A sum of squares for three coupled anharmonic coordinates

(a) A particle in three dimensions has H = −∇² + V with V = 4x⁴ + x²y²/2 + y⁴/4 + 4y²z² + x²z + 4z² (ħ²/2m = 1). E₀ is its lowest energy. Enclose E₀ between a sum of squares and a Gaussian.
(b) As in (a), with V = 4x⁴ + x²y²/2 + y⁴/4 + 4y²z² + 4x²z + 4z².

Bounds are rounded outwards (lower ones down, upper ones up). Gaps and percentages come from the rounded numbers as printed.

(a) For any real vector field W, H = ΣAᵢ†Aᵢ + U with Aᵢ = ∂ᵢ + Wᵢ and U = V + div W − |W|². So E₀ ≥ min U.

W = (x, y, z) has div W = 3 and |W|² = x² + y² + z², so
  U = 4x⁴ + x²y²/2 + y⁴/4 + 4y²z² + x²z − x² − y² + 3z² + 3
    = 4(x² + y²/16 + z/8 − 1/8)² + (15/64)(y² − 2z/15 − 2)² + 4y²z² + 44z²/15 + 2
and E₀ ≥ 2.

W = (7x/4, 3y/4, 15z/8) has div W = 35/8 and |W|² = 49x²/16 + 9y²/16 + 225z²/64, so
  U = 4x⁴ + x²y²/2 + y⁴/4 + 4y²z² + x²z − 49x²/16 − 9y²/16 + 31z²/64 + 35/8
    = 4(x² + y²/16 + z/8 − 49/128)² + (15/64)(y² − 2z/15 − 19/24)² + 4y²z² + (401/960)(z + 160/401)² + 367039/102656
and E₀ ≥ 367039/102656 > 3.57.

W = (8x/5, 7y/10, 19z/10 + 3/50) has div W = 21/5 and |W|² = 64x²/25 + 49y²/100 + 361z²/100 + 57z/250 + 9/2500, so
  U = 4x⁴ + x²y²/2 + y⁴/4 + 4y²z² + x²z − 64x²/25 − 49y²/100 + 39z²/100 − 57z/250 + 10491/2500
    = 4(x² + y²/24 + z/8 − 409/1200)² + (35/144)(y² − 3z/35 − 271/350)² + x²y²/6 + 4y²z² + x²/6 + (57/175)(z + 47/380)² + 170099/47500
and E₀ ≥ 170099/47500 > 3.58.

W = (7x/4, 3y/4, x²/4 + 2z) has div W = 9/2 and |W|² = x⁴/16 + x²z + 49x²/16 + 9y²/16 + 4z², so
  U = 63x⁴/16 + x²y²/2 + y⁴/4 + 4y²z² − 49x²/16 − 9y²/16 + 9/2
    = (63/16)(x² + y²/21 − 17/42)² + (27/112)(y² − 23/27)² + x²y²/8 + 4y²z² + x²/8 + 6359/1728
and E₀ ≥ 6359/1728 > 3.67.

Upper bound. Let ψ² be Gaussian with variances (α, β, δ) and mean (0, 0, z₀), so that its kinetic energy is 1/(4α) + 1/(4β) + 1/(4δ). Here ⟨V⟩ = 12α² + αβ/2 + 3β²/4 + 4z₀²β + 4βδ + z₀α + 4z₀² + 4δ. With α = 1/5, β = 2/5, δ = 1/5 and z₀ = 0, E₀ ≤ (5/4 + 5/8 + 5/4) + (12/25 + 1/25 + 3/25 + 8/25 + 4/5) = 977/200 < 4.89.

So 3.67 ≤ E₀ ≤ 4.89, a gap of 25% of the zero-point energy. Numerically (uncertified) E₀ ≈ 4.808. On the same scale the lower bounds 2.00, 3.57, 3.58 and 3.67 miss it by 58%, 26%, 26% and 24%, and the upper by 1.7%.

(b) W = (x, y, z) has div W = 3 and |W|² = x² + y² + z², so
  U = 4x⁴ + x²y²/2 + y⁴/4 + 4y²z² + 4x²z − x² − y² + 3z² + 3
    = 4(x² + y²/16 + z/2 − 1/8)² + (15/64)(y² − 8z/15 − 2)² + 4y²z² + 29z²/15 + 2
and E₀ ≥ 2.

W = (3x/2, 3y/4, 3z/2) has div W = 15/4 and |W|² = 9x²/4 + 9y²/16 + 9z²/4, so
  U = 4x⁴ + x²y²/2 + y⁴/4 + 4y²z² + 4x²z − 9x²/4 − 9y²/16 + 7z²/4 + 15/4
    = 4(x² + y²/16 + z/2 − 9/32)² + (15/64)(y² − 8z/15 − 9/10)² + 4y²z² + (41/60)(z + 27/41)² + 3867/1312
and E₀ ≥ 3867/1312 > 2.94.

W = (5x/3, 2y/3, 5z/3 + 1/3) has div W = 4 and |W|² = 25x²/9 + 4y²/9 + 25z²/9 + 10z/9 + 1/9, so
  U = 4x⁴ + x²y²/2 + y⁴/4 + 4y²z² + 4x²z − 25x²/9 − 4y²/9 + 11z²/9 − 10z/9 + 35/9
    = 4(x² + y²/16 + z/2 − 25/72)² + (15/64)(y² − 8z/15 − 26/45)² + 4y²z² + (7/45)(z + 3/7)² + 1871/567
and E₀ ≥ 1871/567 > 3.29.

W = (5x/3, 2y/3, x² + 2z) has div W = 13/3 and |W|² = x⁴ + 4x²z + 25x²/9 + 4y²/9 + 4z², so
  U = 3x⁴ + x²y²/2 + y⁴/4 + 4y²z² − 25x²/9 − 4y²/9 + 13/3
    = 3(x² + y²/12 − 25/54)² + (11/48)(y² − 46/99)² + 4y²z² + 3244/891
and E₀ ≥ 3244/891 > 3.64.

Upper bound. Here ⟨V⟩ = 12α² + αβ/2 + 3β²/4 + 4z₀²β + 4βδ + 4z₀α + 4z₀² + 4δ. With α = 1/5, β = 2/5, δ = 1/5 and z₀ = 0, E₀ ≤ (5/4 + 5/8 + 5/4) + (12/25 + 1/25 + 3/25 + 8/25 + 4/5) = 977/200 < 4.89.

So 3.64 ≤ E₀ ≤ 4.89, a gap of 26% of the zero-point energy. Numerically (uncertified) E₀ ≈ 4.751. On the same scale the lower bounds 2.00, 2.94, 3.29 and 3.64 miss it by 58%, 38%, 31% and 23%, and the upper by 2.9%.